CH⁶⁺ at a bond length of 0.6, lowest π state: finding a lower bound with a short, complete proof

An electron moves around two fixed nuclei on the z axis: A, of charge 6, at z = −0.3, and B, of charge 1, at z = 0.3. Its distances are a from A and b from B. E is the lowest level with angular momentum 1 about the z axis. In atomic units, without the constant Coulomb energy between A and B,
  H = −∇²/2 + V, with V = −6/a − 1/b.
A large variational calculation gives a computed E, which guides the searches but is not used in the proofs. The task is to prove a lower bound without a basis set, and to find an upper bound.

Use the prolate spheroidal coordinates λ = 5(a + b)/3 and μ = 5(a − b)/3, and let p = λ² − μ², so that λ ≥ 1, −1 ≤ μ ≤ 1 and V = 50μ/(3p) − 70λ/(3p). The lowest state is unique and has no nodes beyond those that its symmetry forces, so it is χ times a function of λ and μ, where χ = x + iy. As ∇²χ = 0, ∇²(χf) = χΔf, where Δf = ∇²f + 2∇χ·∇f/χ. Then
  |∇λ|² = 100(λ² − 1)/(9p), |∇μ|² = 100(1 − μ²)/(9p), ∇λ·∇μ = 0, Δλ = 400λ/(9p), Δμ = −400μ/(9p).

The local energy of φ = χ exp(−S) is
  W = Hφ/φ = V + ΔS/2 − |∇S|²/2.
For any state ψ of this form, integration by parts gives ⟨ψ|H − W|ψ⟩ = ∫|∇ψ − ψ∇φ/φ|²/2 ≥ 0, so E ≥ inf W (Barta's inequality). Here S must be finite inside the region. It may have cusps, but no kink across a surface, which would add a delta function to W. To be checked by hand, the proof must be short, so allow at most 20 terms in the numerator of W minus a constant, as one fraction in λ and μ. Limits are for ε → 0⁺. Proved bounds are rounded outwards, the window comes from the printed bounds, and its percentage is rounded up.

A beam search adds simple terms to S one at a time, within that limit, with constants sized from the variational calculation. At each step it keeps up to three forms of S, judged by their gap to the computed E and the length of the numerator, and in all it tries about 110. The steps below retrace the winning form, and show in hindsight that all but the last fall short of the final bound. Each new term is compared with others that are picked afterwards, from those that do clearly worse, or from the best few of those that are too long for the search.

Start with S = αλ + βμ, for which
  W = −50α²(λ² − 1)/(9p) − 50β²(1 − μ²)/(9p) + 10(20α − 21)λ/(9p) + 50(3 − 4β)μ/(9p).
A search over simple configurations finds a few that bound inf W from above.
  At λ = 1, μ = ε − 1 (at A), εW tends to C₁ = 100α/9 + 100β/9 − 20, which must not be negative.
  At λ = 3, μ = 1 (on the axis, 0.60 from B), W is W₁ = −50α²/9 + 25α/3 − 25β/9 − 20/3.
So inf W ≤ W₁ + C₁/4 = −50α²/9 + 100α/9 − 35/3 = −55/9 − 50(α − 1)²/9. Whatever the coefficients, that is at most −6.11.

Some candidates for a term γf, with all the coefficients optimized (computed):
  f | terms in the numerator | best γ | inf W
  ln(5 + λ² − μ²) | 22 | 0.27 | −5.94
  1/λ | 9 | no gain (meaning under about 1% of what is left to gain)
  λμ² | 11 | −0.041 | −5.86
  μ² | 7 | −0.047 | −5.73
Another candidate within the limit, ln(4 − μ), does better at this step. But the winning form has f = μ², for which Δf = 200(1 − 5μ²)/(9p), so that S = αλ + βμ + γμ² and
  W = 100γ(1 − μ²)/(9p) − 50α²(λ² − 1)/(9p) + 10(20α − 21)λ/(9p) + 50(3 − 4β)μ/(9p) − 400γμ²/(9p) − 50(1 − μ²)(β + 2γμ)²/(9p).
A search over simple configurations finds a few that bound inf W from above.
  At λ = 2, μ = −0.5 (0.45 from A), W is W₁ = −40α²/9 − 10β²/9 + 20βγ/9 − 10γ²/9 + 320α/27 + 80β/27 − 20γ/27 − 44/3.
  At λ = 3, μ = −0.5 (0.75 from A), W is W₂ = −320α²/63 − 10β²/21 + 20βγ/21 − 10γ²/21 + 160α/21 + 80β/63 − 20γ/63 − 188/21.
  At λ = 3, μ = 1 (on the axis, 0.60 from B), W is W₃ = −50α²/9 + 25α/3 − 25β/9 − 50γ/9 − 20/3.
  At λ = 2, μ = 0 (in the midplane), W is W₄ = −25α²/6 − 25β²/18 + 100α/9 + 25γ/9 − 35/3.
So inf W ≤ 7W₁/20 + 2W₂/5 + 3W₃/20 + W₄/10 = −1219α²/252 − 181β²/252 + 73βγ/63 − 73γ²/126 + 7225α/756 + 853β/756 − 178γ/189 − 457/42, which is concave. Whatever the coefficients, that is at most −5.715.

Some candidates for a term δf, with all the coefficients optimized (computed):
  f | terms in the numerator | best δ | inf W
  ln(5 + λ − μ) | 21 | −0.18 | −5.720
  ln(20 + λ² − μ²) | 28 | 0.16 | −5.703
  μ⁴/λ² | 18 | no gain
  μ²/λ | 16 | 0.011 | −5.730
  ln(λ) | 9 | −0.035 | −5.704
  λμ | 11 | no gain
Another candidate within the limit, ln(20 + λ²), does better at this step. But the winning form has f = ln(λ), for which Δf = 100(1/λ² + 3)/(9p), so that S = αλ + βμ + γμ² + δ ln(λ) and
  W = −50δ(λ² − 1)/(9λ²p) + 100γ(1 − μ²)/(9p) + 200δ/(9p) + 10(20α − 21)λ/(9p) + 50(3 − 4β)μ/(9p) − 400γμ²/(9p) − 50(δ/λ + α)²(λ² − 1)/(9p) − 50(1 − μ²)(β + 2γμ)²/(9p).
A search over simple configurations finds a few that bound inf W from above.
  At λ = 1 + ε, μ = 1 (at B), εW tends to C₁ = 100α/9 − 100β/9 − 200γ/9 + 100δ/9 − 10/3, which must not be negative.
  At λ = 2, μ = −2/3 (0.40 from A), W is W₁ = −75α²/16 − 75αδ/16 − 125β²/144 + 125βγ/54 − 125γ²/81 − 75δ²/64 + 25α/2 + 25β/6 − 275γ/72 + 325δ/64 − 65/4.
  At λ = 3, μ = −1/3 (0.80 from A), W is W₂ = −5α² − 10αδ/3 − 5β²/9 + 20βγ/27 − 20γ²/81 − 5δ²/9 + 15α/2 + 5β/6 + 5γ/9 + 35δ/18 − 17/2.
  At λ = 1, μ = −0.75 (between A and B, 0.075 from A), W is W₃ = −50β²/9 + 50βγ/3 − 25γ²/2 + 3200α/63 + 800β/21 − 2900γ/63 + 3200δ/63 − 1720/21.
  At λ = 2, μ = 0 (in the midplane), W is W₄ = −25α²/6 − 25αδ/6 − 25β²/18 − 25δ²/24 + 100α/9 + 25γ/9 + 325δ/72 − 35/3.
So inf W ≤ 13W₁/100 + 18W₂/25 + W₃/100 + 7W₄/50 + C₁/35 = −4601α²/960 − 3449αδ/960 − 2197β²/2880 + 1081βγ/1080 − 1631γ²/3240 − 2681δ²/3840 + 7901α/840 + 3037β/2520 − 8093γ/10080 + 283651δ/80640 − 90553/8400, which is concave. Whatever the coefficients, that is at most −5.688.

Some candidates for a term ηf, with all the coefficients optimized (computed):
  f | terms in the numerator | best η | inf W
  1/λ | 11 | −0.023 | −5.696
  μ⁴/λ² | 20 | no gain
  ln(0.2 + μ²) | 21 | −0.0033 | −5.698
  μ³ | 11 | −0.0067 | −5.683
  ln(2 + λ) | 19 | −0.065 | −5.698
  ln(1.3 − μ²) | 21 | 0.0047 | −5.700
Another candidate within the limit, ln(4 − μ), does better at this step. But the winning form has f = μ³, for which Δf = 200(μ − 3μ³)/(3p), so that S = αλ + βμ + γμ² + δ ln(λ) + ημ³.
The optimum has α ≈ 1.00, β ≈ 0.770, γ ≈ −0.0429, δ ≈ −0.0374 and η ≈ −0.00665. To leave room to round the coefficients, aim for E ≥ −5.684. No short proof of that is found, so settle for E ≥ −5.687.

Round the coefficients to fractions one at a time, optimizing the rest again. Repeat with larger denominators, and keep the shortest proof found. With S = 1.003λ + 0.771μ − 0.043μ² − 0.038 ln(λ) − 0.007μ³,
  p(V + 5.687) = 5687λ²/1000 − 70λ/3 + 50μ/3 − 5687μ²/1000
  pΔS/2 = −19/(90λ²) − 19/30 + 1003λ/45 − 43/90 − 521μ/30 + 43μ²/18 + 7μ³/10
  p|∇S|²/2 = 50(1003/1000 − 19/(500λ))²(λ² − 1)/9 + 50(1 − μ²)(771/1000 − 43μ/500 − 21μ²/1000)²/9
The variables separate, as p(W + 5.687) = F + G with
  F = −9139/(45000λ²) − 19057/(45000λ) + 59371/12000 − 27943λ/45000 + 17651λ²/180000
  G = −43/90 − 7μ/10 − 29683μ²/9000 + 7μ³/10 − 50(1 − μ²)(771/1000 − 43μ/500 − 21μ²/1000)²/9
Numerically, F is lowest near λ = 1.00, at 3.798, and G near μ = −0.12, at −3.783. As p > 0, it is enough to prove F ≥ 3.79 and G ≥ −3.79.
Clearing the denominators of F,
  N = 180000λ²(F − 3.79) = −36556 − 76228λ + 208365λ² − 111772λ³ + 17651λ⁴
Put λ = 1 + w, with w ≥ 0. Then
  N = 1460 + 75790w − 21045w² − 41168w³ + 17651w⁴
Rounding each coefficient down gives N ≥ 20Q, where
  Q = 73 + 3785w − 1055w² − 2060w³ + 880w⁴
    Its terms come closest to cancelling near w = 1.9, so try simple squares, including some that are small there, and choose among them by linear programming:
    = 15(1 + 64w)(2 − w)² + 206w²(11 − 6w)²/9 + 13 + 5w + 4w²/9 + 4w³/3 + 56w⁴
Clearing the denominators of G,
  M = 180000(3.79 + G) = 1759 + 6612μ + 25767μ² − 10224μ³ − 25427μ⁴ + 3612μ⁵ + 441μ⁶
Put μ = 1 − 2v, with 0 ≤ v ≤ 1. Then
  M = 2540 + 107056v − 458928v² + 535936v³ − 12032v⁴ − 200256v⁵ + 28224v⁶
    = 2500(1 − 3v²)²(1 − v)² + 4180v(1 − v)(4 − 7v)² + 2710v(1 − v²)(4 − 7v)² + 5v⁴(3 − 5v)² + (1 − v)⁴(300 + 84v + 55811v²)/10 + 10 + 9638v/5 + 1129v²/2 + 179v⁶/10
In the final forms, every term is a product of squares and of factors that are nonnegative in the allowed ranges, so W ≥ −5.687 everywhere, and E ≥ −5.687.

For an upper bound, try ψ = χP exp(−S), with S = αλ and P a polynomial. With the parameters optimized (computed), a constant polynomial gives −5.1924. Add up to three more terms, one at a time, for as long as each closes at least 5% of the gap to the computed E and leaves the working short.
For the first of them, 10 candidates are tried. The best, and a few of those that do clearly worse, would give:
  λ³: −5.1931
  λ: −5.1934
  μ: −5.6246
  λμ: −5.5188
Keep μ.
The other nine are tried for the next term, and are listed in the same way:
  μ⁴: −5.6578
  μ²: −5.6696
  λμ²: −5.6611
Keep μ².
The other eight are tried for the next term, and are listed in the same way:
  μ⁴: −5.6696
  μ³: −5.6713
  λμ: −5.6696
Keep μ³.

Take S = 70λ/71 and P = 48 − 37μ + 17μ² − 5μ³. By the variational principle E ≤ ⟨WP² + |∇P|²/2⟩/⟨P²⟩, where ⟨X⟩ is the mean of X with weight |χ|² exp(−2S). Here
  W = V + ΔS/2 − |∇S|²/2 = 10(24500 − 6461λ + 75615μ − 24500λ²)/(45369p)
  P² = 2304 − 3552μ + 3001μ² − 1738μ³ + 659μ⁴ − 170μ⁵ + 25μ⁶
  |∇P|²/2 = 50(1369 − 2516μ + 897μ² + 1496μ³ − 2041μ⁴ + 1020μ⁵ − 225μ⁶)/(9p)
The volume element times |χ|² is proportional to (1 − μ²)(λ² − 1)(λ² − μ²), with μ from −1 to 1 and λ from 1 to ∞. Every integrand is then a polynomial times exp(−kλ), and the integrals Aₙ of λⁿ exp(−kλ) obey Aₙ = A₀ + nAₙ₋₁/k.
With the exact means, ⟨P²⟩ ≈ 2931.72 and ⟨WP² + |∇P|²/2⟩ ≈ −16626.7, which proves E ≤ −5.6713.

Together, −5.687 ≤ E ≤ −5.6713, a window of 0.0157. The continuum for this symmetry starts at 0, so the state is bound, and the window is at most 0.28% of its binding energy.